The transverse-field Ising model on a three-bladed propeller of triangles, at Γ = 1.5

With Pauli matrices on 7 sites, H = C − Γ Σ Xᵢ and C = Σ J ZᵢZⱼ over 9 bonds:
J = 1 on 2–3, 4–5, 6–7
J = −1 on 1–2, 1–3, 1–4, 1–5, 1–6, 1–7
Bound the lowest energy E₀.

Bounds are rounded outwards (lower ones down, upper ones up), and the values g(b) are rounded down before they are summed. Errors come from the printed bounds.

C is least, −3, in 54 configurations, such as all up, which frustrates 2–3, 4–5, 6–7. So −3 − 7×1.5 = −13.5 ≤ E₀ ≤ −10.5, the energy with every X = 1. Give each site half of its bonds' energy, of size at most ½Σ|J|. Xᵢ anticommutes with that, so E₀ ≥ −6×√(1.5² + 1²) − √(1.5² + 3²) ≥ −14.171. That ignores frustration. Sharing out only 0.35C, and bounding the rest by C's minimum, E₀ ≥ −0.65×3 − 6×√(1.5² + 0.35²) − √(1.5² + 1.05²) ≥ −13.023.

No off-diagonal element is positive, so E₀ ≥ min Hψ/ψ over configurations, for any ψ > 0 (Barta). Take ψ = r^(C/2) with r = 0.79. If flipping site i raises C by 2bᵢ, then Hψ/ψ = Σ g(bᵢ) with g(b) = −b/2 − 1.5×0.79ᵇ, which is at least −3.365 at b = 6, −2.585 at 4, −1.937 at 2, −1.5 at 0, −1.404 at −2, −1.852 at −4, −3.171 at −6. The worst configuration at each value of C:
C | configurations | down spins of the worst | Hψ/ψ
−3 | 54 | {} | g(6) + 6g(0) ≥ −12.365
1 | 54 | {1,2,4} | 2g(2) + 2g(0) + 3g(−2) ≥ −11.086
5 | 18 | {1,2} | g(2) + g(0) + 4g(−2) + g(−4) ≥ −10.905
9 | 2 | {1} | 6g(−2) + g(−6) ≥ −11.595
So Barta's bound is E₀ ≥ −12.365.

The eigenvector certifies −11.60070 ≤ E₀ ≤ −11.60069. It has mean X ≈ 0.93, and weight ≈ 0.75 on the 54 minima of C. Optimized Barta and Rayleigh bounds, with sizes counted after symmetry, and errors from that upper end relative to the 1.10069 that it gains below −10.5:
  log ψ ∝ C (1 parameter): −12.342 (67%) and −11.590 (0.97%)
  a weight per bond (2 parameters): −12.006 (37%) and −11.5913 (0.85%)
  + ZᵢZⱼ at distance 2 (3 parameters): −11.733 (12%) and −11.60013 (0.051%)
  + any function of each bᵢ (7 parameters): −11.6044 (0.34%) and −11.60069 (<0.01%)
Minimizing ⟨H⟩ subject only to ⟨O†O⟩ ≥ 0 needs no enumeration. It gives −11.677 (6.9%; 11 moments) with O spanned by 1 and single Paulis, −11.677 (6.9%; 17 moments) with bond ZZ too and −11.60131 (0.056%; 50 moments, 0.3 s) with all bond strings.

The two simple lower bounds at other fields, each retuned, with wC shared out among the sites and the rest bounded by C's minimum:
Γ | w | anticommutation ≥ | r | Barta ≥ | E₀ ≤
0.25 | 0.05 | −4.68 | 0.56 | −4.51 | −4.17
1 | 0.25 | −9.69 | 0.73 | −9.16 | −8.43
3 | 0.7 | −23.05 | 0.865 | −22.26 | −21.63
10 | 1 | −70.74 | 0.9527 | −70.48 | −70.21